The hyperfine ground state of an organic radical with 22 nuclei

A spin 1/2, S₁, has H = Σ A S₁·I (model values, MHz) with 1 × ¹⁴N (I = 1, A = 30), 9 × ¹⁹F (I = 1/2, A = 10), 2 × ¹⁹F (I = 1/2, A = 5), 6 × ¹⁹F (I = 1/2, A = 4) and 4 × ¹⁹F (I = 1/2, A = −2). Bound the lowest energy E₀.

Bounds are rounded outwards (lower ones down, upper ones up), term by term in the sums for δ. Errors come from the printed bounds.

E₀ is at least the sum of the minima of H's parts, and for spins a ≤ b a dot product lies between −a(b+1) and ab. Nucleus by nucleus, E₀ ≥ −30×(1/2)×(1 + 1) − 9×10×(1/2)×(1/2 + 1) − 2×5×(1/2)×(1/2 + 1) − 6×4×(1/2)×(1/2 + 1) − 4×2×(1/2)×(1/2) = −125.

Call the groups' total spins S₂ to S₆. A star of bonds has no sign problem, so by Perron–Frobenius the ground state has each at its largest size, K = 1 for S₂, 9×1/2 = 9/2 for S₃, 2×1/2 = 1 for S₄, 6×1/2 = 3 for S₅ and 4×1/2 = 2 for S₆. Lieb–Mattis gives its total spin, S = |1 + 9/2 + 1 + 3 − 2 − 1/2| = 7. The collinear state gives E₀ ≤ −(1/2)×(30×1 + 10×9/2 + 5×1 + 4×3 + 2×2) = −48, and group by group E₀ ≥ −30×(1/2)×(1 + 1) − 10×(1/2)×(9/2 + 1) − 5×(1/2)×(1 + 1) − 4×(1/2)×(3 + 1) − 2×(1/2)×2 = −72.5.

Slice the couplings into nested layers, each with one coupling to a sum of spins S(…):
  20 S₁·S₂ ≥ −20×(1/2)×(1 + 1) = −20
  5 S₁·S(2,3) ≥ −5×(1/2)×(11/2 + 1) = −16.25
  S₁·S(2,3,4) ≥ −1×(1/2)×(13/2 + 1) = −3.75
  4 S₁·S(2,3,4,5) ≥ −4×(1/2)×(19/2 + 1) = −21
  −2 S₁·S₆ ≥ −2×(1/2)×2 = −2
So E₀ ≥ −63.

The negative couplings give at least −2, and the positive ones can be treated better. For spin 1/2 and A > 0 the ground state has every group up and the central spin down, mixed with single flip-flops. Its energy is −ΣAK/2 − δ, where the secular equation reads δ = Σ A²K/(2ΣAK + 2δ − A). Here 2ΣAK = 184 and A²K = 30²×1 = 900, 10²×9/2 = 450, 5²×1 = 25, 4²×3 = 48. The right side falls with δ, so upper and lower bounds alternate, starting from half the largest A:
  δ ≤ 15 gives δ ≥ 900/184 + 450/204 + 25/209 + 48/210 ≥ 4.891 + 2.205 + 0.119 + 0.228 = 7.443
  δ ≥ 7.443 gives δ ≤ 900/168.886 + 450/188.886 + 25/193.886 + 48/194.886 ≤ 5.33 + 2.383 + 0.129 + 0.247 = 8.089
  δ ≤ 8.089 gives δ ≥ 900/170.178 + 450/190.178 + 25/195.178 + 48/196.178 ≥ 5.2885 + 2.3662 + 0.128 + 0.2446 = 8.0273
  δ ≥ 8.0273 gives δ ≤ 900/170.0546 + 450/190.0546 + 25/195.0546 + 48/196.0546 ≤ 5.2925 + 2.3678 + 0.1282 + 0.2449 = 8.0334
So E₀ ≥ −2 − (184/4 + 8.0334) = −56.0334.

From above, couple spins of sizes a and b to c (a ⊗ b → c), step by step. In a coupled state Sᵢ acts as gᵢS(X) (projection theorem), with g = 1 at first. Joining X to Y adds the energy G times the product S(X)·S(Y), where G = Σ A gᵢgⱼ over the bonds between them:
  Align S(2,3) to 11/2: g = 2/11 for spin 1 and 9/11 for spin 9/2.
  Align S(4,5) to 4: g = 1/4 for spin 1 and 3/4 for spin 3.
  S₁ with S(2,3), 1/2 ⊗ 11/2 → 5: product (30 − 0.75 − 35.75)/2 = −3.25, G = 30×(2/11) + 10×(9/11) = 150/11, energy −975/22; g scales by (0.75 − 3.25)/30 = −1/12 and 13/12.
  S(1,2,3) with S(4,5), 5 ⊗ 4 → 9: product (90 − 30 − 20)/2 = 20, G = 5×(−1/12)×(1/4) + 4×(−1/12)×(3/4) = −17/48, energy −85/12; g scales by (30 + 20)/90 = 5/9 and 4/9.
  S(1…5) with S₆, 9 ⊗ 2 → 7: product (56 − 90 − 6)/2 = −20, G = −2×(−5/108) = 5/54, energy −50/27.
So E₀ ≤ −975/22 − 85/12 − 50/27 < −53.253, with S = 7.

Diagonalizing 155 states certifies −55.903 ≤ E₀ ≤ −55.902 MHz. Measured from the upper end, and relative to the 7.902 that it gains below the collinear state, the errors are 874% for nuclei, 210% for groups, 90% for layers, 1.7% for δ and 34% for the coupled state. At total Sᶻ = 7, ⟨Sᶻ⟩ ≈ −0.406 for S₁, 0.911 for S₂, 4.335 for S₃, 0.974 for S₄, 2.933 for S₅ and −1.747 for S₆.